Testing the textbook uncertainty estimate for a three-term power-law potential in three dimensions

(a) A particle in three dimensions has H = −∇² + V with V = r − 1/r + 2/r² (ħ²/2m = 1). E₀ is its lowest energy. The kinetic energy here is at least (9/4)/⟨r²⟩. Let C be the minimum over s > 0 of F = 9/(4s²) + V(s). Prove or refute the claim E₀ ≥ C.
(b) As in (a), with V = r − 4/r + 2/r².
(c) As in (a), with V = r − 6/r + 2/r².

Bounds, including those on C, are rounded outwards (lower ones down, upper ones up), and energy variances are rounded up. Gaps and percentages come from the rounded numbers as printed.

(a) The ground state has no node, so work among radial states. Here ∇²ψ = ψ″ + 2ψ′/r, with weight r².

Jensen's inequality would settle it if V were convex in r², but r and −1/r are concave in it. Here F = s − 1/s + 17/(4s²), and
  s²(F − 51/20) = s³ − 51s²/20 − s + 17/4 = (s − 15/8)²(s + 187/160) + (1/32)(s − 17/8)² ≥ 0
while F(9/5) = 9/5 − 5/9 + 425/324 = 4141/1620 < 2.557. So C is at most that, and at least 51/20 = 2.55.

Let E₁ be the next level in this sector. The Kratzer potential V₀ = 2/r² − 8/r has levels eₙ = −16/(n + 2)². Since
  r(V − V₀ − 21/4) = r² − 21r/4 + 7 = (r − 21/8)² + 7/64 ≥ 0
min–max gives E₁ ≥ −16/9 + 21/4 = 125/36 > 55/16. If E₁ ≥ ρ, then (H − E₀)(H − ρ) ≥ 0, so a state of mean energy η < ρ and variance σ² gives Temple's bounds η − σ²/(ρ − η) ≤ E₀ ≤ η.

For ψ = (1 + 2r)φ with φ = r e^(−3r/2), (H − 3)ψ = (2r² − 19r/2 + 43/4 − 3/r)φ. Averaging over the normalized φ², ⟨rⁿ⁺¹⟩/⟨rⁿ⟩ = (n + 5)/3, so ⟨1/r²⟩ = 3/4, ⟨1/r⟩ = 3/4, ⟨r⟩ = 5/3, ⟨r²⟩ = 10/3, ⟨r³⟩ = 70/9 and ⟨r⁴⟩ = 560/27. Then
  ‖ψ‖² = ⟨4r² + 4r + 1⟩ = 40/3 + 20/3 + 1 = 21
  (ψ, (H − 3)ψ) = ⟨4r³ − 17r² + 12r + 19/4 − 3/r⟩ = 280/9 − 170/3 + 20 + 19/4 − 9/4 = −55/18
  ‖(H − 3)ψ‖² = ⟨4r⁴ − 38r³ + 533r²/4 − 865r/4 + 2761/16 − 129/(2r) + 9/r²⟩ = 2240/27 − 2660/9 + 2665/6 − 4325/12 + 2761/16 − 387/8 + 27/4 = 905/432
so η = 3 + (−55/18)/21 = 1079/378 and σ² = (905/432)/21 − (55/378)² < 0.0786. Thus E₀ ≥ 1079/378 − 0.0786/(55/16 − 1079/378) > 2.719. That exceeds C, so the claim is true here.

So 2.719 ≤ E₀ ≤ 2.855, a gap of 12% of the zero-point energy (1.12). Numerically (uncertified) E₀ ≈ 2.8256. On the same scale the lower bound misses it by 9.5%, and the upper by 2.6%. C ≈ 2.5505 lies below the numerical E₀ by 25% of that scale.

(b) Jensen's inequality would settle it if V were convex in r², but r and −4/r are concave in it. Here F = s − 4/s + 17/(4s²), and
  s²(F − 7/10) = s³ − 7s²/10 − 4s + 17/4 = s(s − 3/2)² + (23/10)(s − 125/92)² + 3/736 ≥ 0
while F(3/2) = 3/2 − 8/3 + 17/9 = 13/18 < 0.7223. So C is at most that, and at least 7/10 = 0.7.

The Kratzer potential V₀ = 2/r² − 8/r has levels eₙ = −16/(n + 2)². Since
  r(V − V₀ − 4) = r² − 4r + 4 = (r − 2)² ≥ 0
min–max gives E₁ ≥ −16/9 + 4 = 20/9.

For ψ = (1 + 4r/3)φ with φ = r e^(−2r), (H − 1)ψ = (4r²/3 − 17r/3 + 17/3 − 4/(3r))φ. Averaging over the normalized φ², ⟨rⁿ⁺¹⟩/⟨rⁿ⟩ = (n + 5)/4, so ⟨1/r²⟩ = 4/3, ⟨1/r⟩ = 1, ⟨r⟩ = 5/4, ⟨r²⟩ = 15/8, ⟨r³⟩ = 105/32 and ⟨r⁴⟩ = 105/16. Then
  ‖ψ‖² = ⟨16r²/9 + 8r/3 + 1⟩ = 10/3 + 10/3 + 1 = 23/3
  (ψ, (H − 1)ψ) = ⟨16r³/9 − 56r²/9 + 17r/9 + 35/9 − 4/(3r)⟩ = 35/6 − 35/3 + 85/36 + 35/9 − 4/3 = −11/12
  ‖(H − 1)ψ‖² = ⟨16r⁴/9 − 136r³/9 + 425r²/9 − 610r/9 + 425/9 − 136/(9r) + 16/(9r²)⟩ = 35/3 − 595/12 + 2125/24 − 1525/18 + 425/9 − 136/9 + 64/27 = 83/216
so η = 1 + (−11/12)/(23/3) = 81/92 and σ² = (83/216)/(23/3) − (11/92)² < 0.0359. Thus E₀ ≥ 81/92 − 0.0359/(20/9 − 81/92) > 0.8536. That exceeds C, so the claim is true here.

So 0.8536 ≤ E₀ ≤ 0.8805, a gap of 1.4% of the zero-point energy (1.96). Numerically (uncertified) E₀ ≈ 0.87445. On the same scale the lower bound misses it by 1.1%, and the upper by 0.31%. C ≈ 0.71078 lies below the numerical E₀ by 8.4% of that scale.

(c) Jensen's inequality would settle it if V were convex in r², but r and −6/r are concave in it. Here F = s − 6/s + 17/(4s²), and
  s²(F + 171/200) = s³ + 171s²/200 − 6s + 17/4 = (s − 7/6)²(s + 509/222) + (6627/7400)(s − 475/423)² ≥ 0
while F(6/5) = 6/5 − 5 + 425/144 = −611/720 < −0.8486. So C is at most that, and at least −171/200 = −0.855.

The Kratzer potential V₀ = 2/r² − 10/r has levels eₙ = −25/(n + 2)². Since
  r(V − V₀ − 4) = r² − 4r + 4 = (r − 2)² ≥ 0
min–max gives E₁ ≥ −25/9 + 4 = 11/9.

For ψ = φ = r e^(−7r/4), (H + 49/16)ψ = (r + 1/r)φ. Averaging over the normalized φ², ⟨rⁿ⁺¹⟩/⟨rⁿ⟩ = 2(n + 5)/7, so ⟨1/r²⟩ = 49/48, ⟨1/r⟩ = 7/8, ⟨r⟩ = 10/7 and ⟨r²⟩ = 120/49. Then
  (ψ, (H + 49/16)ψ) = ⟨r + 1/r⟩ = 10/7 + 7/8 = 129/56
  ‖(H + 49/16)ψ‖² = ⟨r² + 2 + 1/r²⟩ = 120/49 + 2 + 49/48 = 12865/2352
so η = −49/16 + 129/56 = −85/112 and σ² = 12865/2352 − (129/56)² = 1537/9408. Thus E₀ ≥ −85/112 − (1537/9408)/(11/9 + 85/112) > −0.8414. That exceeds C, so the claim is true here.

So −0.8414 ≤ E₀ ≤ −0.7589, a gap of 2.7% of the zero-point energy (3.06). Numerically (uncertified) E₀ ≈ −0.79719. On the same scale the lower bound misses it by 1.4%, and the upper by 1.3%. C ≈ −0.85399 lies below the numerical E₀ by 1.9% of that scale.